Temple and Lehmann bounds for a sum of two powers in the d wave

In the continuum in three dimensions, H = −∇² + V(r) (ħ = 1, mass ½), with V(r) = r^(3/2) − 4/√r. Bound the lowest level E with ℓ = 2, using N-term polynomials in r times r³ e^(−1.75r) or in r² times r³ e^(−0.4r²) as reduced radial functions. Errors are relative to the kinetic energy.

Bounds are rounded outwards (lower ones down, upper ones up), and Temple's parameter ρ is rounded down. Errors and the gap come from the printed numbers.

Temple's bound, E ≥ ⟨H⟩ − σ²/(ρ − ⟨H⟩) with σ² = ⟨H²⟩ − ⟨H⟩², follows from (H − E)(H − ρ) ≥ 0. It needs a ρ above ⟨H⟩ and no higher than the rest of this sector's spectrum. Interval arithmetic shows V + 6/r² ≥ 18.2052 + 0.16889024/sinh²(0.19r) − 20.611656 sech²(0.19r). That Pöschl–Teller potential, a constant plus α²s(s − 1)/sinh²(αr) − α²b(b + 1) sech²(αr) with α = 0.19, s = 2.72 and b = 23.4, adds −α²(b − s − 2n)² to that constant for n nodes. It therefore has its second level at 18.2052 − (0.19·18.68)² ≈ 5.608, so take ρ = 5.6. For reference, node counting gives 2.8293858 < E < 2.8293859, with a kinetic energy near 2.89. The tables give the N-term Ritz upper bound, that state's variance and Temple bound, and Lehmann's lower bound. Brackets give errors from the middle of the node count's interval.

For u = r³ e^(−1.75r), Hu/u = 10.5/r − 4/√r − 3.0625 + r^(3/2). ⟨1/r⟩ = 7/12 ≈ 0.583333, ⟨1/√r⟩ = 231√14 √π/2048 ≈ 0.748033 and ⟨r^(3/2)⟩ = 6435√14 √π/14336 ≈ 2.97687, so ⟨H⟩ ≈ 3.04723. The square is 110.25/r² − 84/r^(3/2) − 48.3125/r + 24.5/√r + 9.37890625 + 21√r − 8r − 6.125r^(3/2) + r³, so ⟨H²⟩ ≈ 45.0188 − 39.9858 − 28.1823 + 18.3268 + 9.3789 + 29.1733 − 16.0000 − 18.2333 + 11.7551 ≈ 11.2515 and σ² ≈ 1.966. Temple subtracts 1.966/2.553 ≈ 0.7701.
With u normalized and ru added, the matrices of 1, H and H² are S ≈ [[1, 2], [2, 4.57143]], H ≈ [[3.04723, 6.04772], [6.04772, 15.7156]] and G ≈ [[11.2515, 19.9548], [19.9548, 64.1017]]. From the unrounded entries, Ritz's equation is λ² − 9.54608λ + 19.7997 ≈ 0. Lehmann's bound, the best Temple bound in the span, is the root below ρ of det(G − ρH − λ(H − ρS)), here λ² − 18.9425λ + 41.5678 ≈ 0.
N | Ritz | its σ² | its Temple bound | Lehmann
1 | 3.05 (7.6%) | 1.97 | 2.27 (19%) | 2.27 (19%)
2 | 3.05 (7.6%) | 1.865 | 2.31 (18%) | 2.53 (10%)
3 | 2.863 (1.2%) | 0.282 | 2.759 (2.4%) | 2.792 (1.3%)
4 | 2.840 (0.37%) | 0.238 | 2.753 (2.6%) | 2.795 (1.2%)
6 | 2.83038 (0.034%) | 0.0164 | 2.8244 (0.17%) | 2.8269 (0.086%)
8 | 2.82965 (0.0091%) | 0.00841 | 2.8266 (0.096%) | 2.8282 (0.041%)
At N = 8 (0.1 s), the Ritz state's innermost 1% of probability carries 56% of σ², and its outermost 1% carries 27%.

For u = r³ e^(−0.4r²), Hu/u = −4/√r + 5.6 + r^(3/2) − 0.64r². ⟨1/√r⟩ ≈ 0.7254540393, ⟨r^(3/2)⟩ ≈ 2.947157035 and ⟨r²⟩ = 35/8 = 4.375, so ⟨H⟩ ≈ 2.84534088. The square is 16/r − 44.8/√r + 31.36 − 8r + 16.32r^(3/2) − 7.168r² + r³ − 1.28r^(7/2) + 0.4096r⁴, so ⟨H²⟩ ≈ 8.6122923 − 32.5003410 + 31.3600000 − 16.1480481 + 48.0976028 − 31.3600000 + 10.0925301 − 20.0406678 + 10.0800000 ≈ 8.1933683 and σ² ≈ 0.097404. Temple subtracts 0.097404/2.7547 ≈ 0.03536.
Adding r²u gives S ≈ [[1, 4.375], [4.375, 24.6094]], H ≈ [[2.84534, 12.6181], [12.6181, 87.1517]] and G ≈ [[8.19337, 37.2465], [37.2465, 348.408]]. From the unrounded entries, Ritz's equation is λ² − 8.5513201λ + 16.230185 ≈ 0. Lehmann's is λ² − 10.6201λ + 21.9466 ≈ 0.
N | Ritz | its σ² | its Temple bound | Lehmann
1 | 2.84535 (0.55%) | 0.09740 | 2.809 (0.71%) | 2.809 (0.71%)
2 | 2.8435 (0.49%) | 0.0933 | 2.809 (0.71%) | 2.810 (0.67%)
3 | 2.8319 (0.087%) | 0.0280 | 2.8217 (0.27%) | 2.8253 (0.14%)
4 | 2.8306 (0.042%) | 0.0164 | 2.8246 (0.17%) | 2.8255 (0.13%)
6 | 2.82964 (0.0088%) | 0.00552 | 2.8276 (0.062%) | 2.8278 (0.055%)
8 | 2.829467 (0.0028%) | 0.00247 | 2.82857 (0.028%) | 2.82861 (0.027%)
At N = 8 (0.1 s), the Ritz state's innermost 1% of probability carries 61% of σ², and its outermost 1% carries 9%. The node count's ρ = 5.66 would take Lehmann's bound to 2.82903 (0.012%).

With ρ = 5.6, the tables give at best 2.82861 ≤ E ≤ 2.829467, a gap of 0.030%.